Local energies for hard-core bosons on a graph of eight sites and twelve bonds

The bonds ⟨ij⟩ are 1–2, 2–3, 2–4, 2–5, 4–6, 4–7, 4–8, 5–6, 5–7, 5–8, 6–8, 7–8. N bosons, at most one to a site, have H = Σ [V nᵢnⱼ − t(bᵢ†bⱼ + bⱼ†bᵢ)]. Enclose the lowest eigenvalue E₀ for
  (a) N = 2; t = 3; V = −1
  (b) N = 2; t = 2 on 6–8, 7–8, 3 on 1–2, 2–3, 2–4, 2–5 and 1 elsewhere; V = −4 on 4–8, 5–8 and 3 elsewhere

Bounds are rounded outwards (lower ones down, upper ones up). Percentages come from the rounded numbers as printed.

(a) No off-diagonal element is positive, so by Perron–Frobenius some ground state is nonnegative and has every symmetry. Up to the site permutations (1 3), (4 5) and (6 7), the amplitudes (with their weights) are ψ₁ on 11000000 (2), ψ₂ on 10100000 (1), ψ₃ on 10010000 (4), ψ₄ on 10000100 (4), ψ₅ on 10000001 (2), ψ₆ on 01010000 (2), ψ₇ on 01000100 (2), ψ₈ on 01000001 (1), ψ₉ on 00011000 (1), ψ₁₀ on 00010100 (4), ψ₁₁ on 00010001 (2), ψ₁₂ on 00000110 (1), ψ₁₃ on 00000101 (2). The weight w counts the configurations that share an amplitude. H is symmetric for the squared norm Σ wψ², and ⟨H⟩ = Σ wψ(Hψ)/Σ wψ². On the amplitudes, H acts as
  (Hψ)₁ = −ψ₁ − 3ψ₂ − 6ψ₃
  (Hψ)₂ = −6ψ₁
  (Hψ)₃ = −3ψ₁ − 6ψ₄ − 3ψ₅ − 3ψ₆
  (Hψ)₄ = −6ψ₃ − 3ψ₅ − 3ψ₇
  (Hψ)₅ = −6ψ₃ − 6ψ₄ − 3ψ₈
  (Hψ)₆ = −6ψ₃ − ψ₆ − 6ψ₇ − 3ψ₈ − 3ψ₉
  (Hψ)₇ = −6ψ₄ − 6ψ₆ − 3ψ₈ − 6ψ₁₀
  (Hψ)₈ = −6ψ₅ − 6ψ₆ − 6ψ₇ − 6ψ₁₁
  (Hψ)₉ = −6ψ₆ − 12ψ₁₀ − 6ψ₁₁
  (Hψ)₁₀ = −3ψ₇ − 3ψ₉ − ψ₁₀ − 3ψ₁₁ − 3ψ₁₂ − 3ψ₁₃
  (Hψ)₁₁ = −3ψ₈ − 3ψ₉ − 6ψ₁₀ − ψ₁₁ − 6ψ₁₃
  (Hψ)₁₂ = −12ψ₁₀ − 6ψ₁₃
  (Hψ)₁₃ = −6ψ₁₀ − 6ψ₁₁ − 3ψ₁₂ − ψ₁₃
The row sums are −10, −6, −15, −12, −15, −19, −21, −24, −24, −16, −19, −18, −16, so E₀ ≥ −24 (Gershgorin).

For any positive ψ, the lowest level is a weighted average of the entry-by-entry ratios Hψ/ψ, as the overlap of ψ with that nonnegative ground state shows. So the least ratio is a lower bound (Barta), while ⟨H⟩ is an upper bound. ψ = (2, 1, 3, 3, 3, 5, 5, 6, 6, 4, 5, 4, 4) gives Hψ = (−23, −12, −48, −42, −54, −89, −90, −108, −108, −76, −89, −72, −70), with ratios −11.5, −12, −16, −14, −18, −17.8, −18, −18, −18, −19, −17.8, −18, −17.5. The least gives E₀ ≥ −19, and ⟨H⟩ = (−92 − 12 − 576 − 504 − 324 − 890 − 900 − 648 − 648 − 1216 − 890 − 288 − 560)/(8 + 1 + 36 + 36 + 18 + 50 + 50 + 36 + 36 + 64 + 50 + 16 + 32) = −7548/433 ≤ −17.4318.

ψ = (2, 1, 5, 5, 6, 12, 13, 15, 17, 12, 14, 12, 12) gives Hψ = (−35, −12, −90, −87, −105, −216, −219, −270, −300, −216, −254, −216, −204), with ratios of about −17.5, −12, −18, −17.4, −17.5, −18, −16.85, −18, −17.65, −18, −18.14, −18, −17. The least gives E₀ ≥ −127/7 ≥ −18.1429, and ⟨H⟩ = (−140 − 12 − 1800 − 1740 − 1260 − 5184 − 5694 − 4050 − 5100 − 10368 − 7112 − 2592 − 4896)/(8 + 1 + 100 + 100 + 72 + 288 + 338 + 225 + 289 + 576 + 392 + 144 + 288) ≤ −17.7057.

Hence −18.1429 ≤ E₀ ≤ −17.7057, a gap of 2.6% of the trial energy's depth below the best unsymmetrized configuration (at −1). Numerically (uncertified) E₀ ≈ −17.7167, so the lower bound has 97% of the slack.

(b) Now
  (Hψ)₁ = 3ψ₁ − 3ψ₂ − 6ψ₃
  (Hψ)₂ = −6ψ₁
  (Hψ)₃ = −3ψ₁ − 2ψ₄ − ψ₅ − 3ψ₆
  (Hψ)₄ = −2ψ₃ − 2ψ₅ − 3ψ₇
  (Hψ)₅ = −2ψ₃ − 4ψ₄ − 3ψ₈
  (Hψ)₆ = −6ψ₃ + 3ψ₆ − 2ψ₇ − ψ₈ − 3ψ₉
  (Hψ)₇ = −6ψ₄ − 2ψ₆ − 2ψ₈ − 6ψ₁₀
  (Hψ)₈ = −6ψ₅ − 2ψ₆ − 4ψ₇ − 6ψ₁₁
  (Hψ)₉ = −6ψ₆ − 4ψ₁₀ − 2ψ₁₁
  (Hψ)₁₀ = −3ψ₇ − ψ₉ + 3ψ₁₀ − 2ψ₁₁ − ψ₁₂ − ψ₁₃
  (Hψ)₁₁ = −3ψ₈ − ψ₉ − 4ψ₁₀ − 4ψ₁₁ − 2ψ₁₃
  (Hψ)₁₂ = −4ψ₁₀ − 4ψ₁₃
  (Hψ)₁₃ = −2ψ₁₀ − 2ψ₁₁ − 2ψ₁₂ + 3ψ₁₃
The row sums are −6, −6, −9, −7, −9, −9, −16, −18, −12, −5, −14, −8, −3, so E₀ ≥ −18.

ψ = (1, 1, 2, 2, 3, 3, 4, 6, 3, 2, 4, 1, 1) gives Hψ = (−12, −6, −19, −22, −30, −26, −42, −64, −34, −19, −47, −12, −11), with ratios of about −12, −6, −9.5, −11, −10, −8.67, −10.5, −10.67, −11.33, −9.5, −11.75, −12, −11. The least gives E₀ ≥ −12, and ⟨H⟩ = (−24 − 6 − 152 − 176 − 180 − 156 − 336 − 384 − 102 − 152 − 376 − 12 − 22)/(2 + 1 + 16 + 16 + 18 + 18 + 32 + 36 + 9 + 16 + 32 + 1 + 2) = −2078/199 ≤ −10.4422.

ψ = (3, 2, 4, 5, 7, 6, 10, 16, 8, 5, 12, 3, 3) gives Hψ = (−21, −18, −44, −52, −76, −66, −104, −166, −80, −53, −130, −32, −31), with ratios of about −7, −9, −11, −10.4, −10.86, −11, −10.4, −10.375, −10, −10.6, −10.83, −10.67, −10.33. The least gives E₀ ≥ −11, and ⟨H⟩ = (−126 − 36 − 704 − 1040 − 1064 − 792 − 2080 − 2656 − 640 − 1060 − 3120 − 96 − 186)/(18 + 4 + 64 + 100 + 98 + 72 + 200 + 256 + 64 + 100 + 288 + 9 + 18) ≤ −10.5344.

Hence −11 ≤ E₀ ≤ −10.5344, a gap of 7.1% of the trial energy's depth below the best unsymmetrized configuration (at −4). Numerically E₀ ≈ −10.5580, so the lower bound has 95% of the slack.